Bottom of the lowest band, from local energies, in a one-dimensional lattice without a centre of inversion

A particle in the infinite continuum has H = −∇² + V, where

V = 4 C₁ − 4 C₂ + 3 C₃ − 2 C₄
C₁ = cos 2x
C₂ = sin 2x
C₃ = cos 3x
C₄ = sin 3x

Here x is the position times the lattice's wave number b, and energies are in units of ħ²b²/2m. Bound the least energy E₀, which is measured from V's mean.

Bounds are rounded outwards (lower ones down, upper ones up). Percentages come from the printed numbers.

Term by term V ≥ −(4×1 + 4×1 + 3×1 + 2×1) = −13, and subdividing the cell proves V ≥ v = −8.56. To improve on E₀ ≥ −8.56, write H = (∇ + ∇S)†·(∇ + ∇S) + ε, with S real and periodic. Here ε = V + ∇²S − |∇S|² is the local energy of exp(−S). The first term is nonnegative and annihilates exp(−S), so min ε ≤ E₀ ≤ max ε (Barta).

Build S from C₁, C₂, C₃ and C₄. Each symmetrized wave C below has −∇²C = tC, so its coefficient in ∇Cᵢ·∇Cⱼ is that in CᵢCⱼ times (tᵢ + tⱼ − t)/2.

wave | t | size at most
C₁ | 4 | 1
C₂ | 4 | 1
C₃ | 9 | 1
C₄ | 9 | 1
C₅ = cos x | 1 | 1
C₆ = sin x | 1 | 1
C₇ = cos 4x | 16 | 1
C₈ = sin 4x | 16 | 1
C₉ = cos 5x | 25 | 1
C₁₀ = sin 5x | 25 | 1
C₁₁ = cos 6x | 36 | 1
C₁₂ = sin 6x | 36 | 1

C₁² = 1/2 + (1/2) C₇, so |∇C₁|² = 2 − 2 C₇
C₁C₂ = (1/2) C₈, so ∇C₁·∇C₂ = −2 C₈
C₁C₃ = (1/2) C₅ + (1/2) C₉, so ∇C₁·∇C₃ = 3 C₅ − 3 C₉
C₁C₄ = (1/2) C₆ + (1/2) C₁₀, so ∇C₁·∇C₄ = 3 C₆ − 3 C₁₀
C₂² = 1/2 − (1/2) C₇, so |∇C₂|² = 2 + 2 C₇
C₂C₃ = −(1/2) C₆ + (1/2) C₁₀, so ∇C₂·∇C₃ = −3 C₆ − 3 C₁₀
C₂C₄ = (1/2) C₅ − (1/2) C₉, so ∇C₂·∇C₄ = 3 C₅ + 3 C₉
C₃² = 1/2 + (1/2) C₁₁, so |∇C₃|² = 9/2 − (9/2) C₁₁
C₃C₄ = (1/2) C₁₂, so ∇C₃·∇C₄ = −(9/2) C₁₂
C₄² = 1/2 − (1/2) C₁₁, so |∇C₄|² = 9/2 + (9/2) C₁₁

For S = s₁C₁ + s₂C₂ + s₃C₃ + s₄C₄, ε has mean −2 s₁² − 2 s₂² − 4.5 s₃² − 4.5 s₄², and its terms include C₁ times 4 − 4 s₁, C₂ times −4 − 4 s₂, C₃ times 3 − 9 s₃ and C₄ times −2 − 9 s₄.

The coefficients 1, −1, 1/3 and −2/9 would make ∇²S cancel V. Tuned for a term-by-term estimate, S = 0.17 C₁ − 0.17 C₂ + 0.22 C₃ − 0.22 C₄ gives
ε = −0.5512 + 3.32 C₁ − 3.32 C₂ + 1.02 C₃ − 0.02 C₄ − 0.4488 C₅ − 0.1156 C₈ − 0.4488 C₁₀ − 0.4356 C₁₂.
The waves add up to at most 9.129 in size, so E₀ ≥ −9.69, which is no better than v.

Tuned for the true minimum, S = 0.39 C₁ − 0.55 C₂ + 0.16 C₃ − 0.1 C₄ gives
ε = −1.0694 + 2.44 C₁ − 1.8 C₂ + 1.56 C₃ − 1.1 C₄ − 0.7044 C₅ − 0.294 C₆ − 0.3008 C₇ − 0.858 C₈ + 0.0444 C₉ − 0.762 C₁₀ + 0.0702 C₁₁ − 0.144 C₁₂.
Subdivision proves −4.59 ≤ ε ≤ 4.8 everywhere.

Since min ε is concave in S, it can be maximized numerically, and then proved by subdivision. The listed waves join S in order of their terms' sizes in the last ε above. The shortfall is measured from the upper end of −4.0096002 ≤ E₀ ≤ −4.0096001, which Ritz's method and a Schur complement give in 53 fully symmetric functions (the ground state is positive, so it has that symmetry).

waves in S | rounded coefficients of C₁, C₂, C₃, C₄ | E₀ ≥ | relative shortfall | time
C₁, C₂, C₃ and C₄ | 0.39, −0.55, 0.16, −0.10 | −4.586 | 14% | 30 ms
+ C₈, C₁₀ | 0.47, −0.66, 0.23, −0.13 | −4.200 | 4.7% | 32 ms
+ C₅, C₆, C₇ | 0.47, −0.52, 0.029, −0.16 | −4.025 | 0.38% | 36 ms
+ C₉, C₁₁, C₁₂ | 0.47, −0.56, −0.006, −0.15 | −4.0131 | 0.087% | 52 ms
+ 12 more from the previous row's ε | 0.40, −0.44, −0.011, −0.20 | −4.009647 | 0.0012% | 0.2 s

Add one wave to C₁, C₂, C₃ and C₄ and optimize again, for six of the eight others. C₅ with a rounded coefficient of −0.65 gives E₀ ≥ −4.391 (removing 34% of the shortfall), C₇ with −0.050 gives −4.514 (12%), C₈ with −0.068 gives −4.406 (31%), C₁₀ with −0.038 gives −4.210 (65%) and C₁₂ with −0.0072 gives −4.559 (4.7%). C₆ removes little or nothing.

Second-order perturbation theory gives −4²×(1/2)/4 − 4²×(1/2)/4 − 3²×(1/2)/9 − 2²×(1/2)/9 ≈ −4.722, which is provably too low, by about 18% of |E₀|.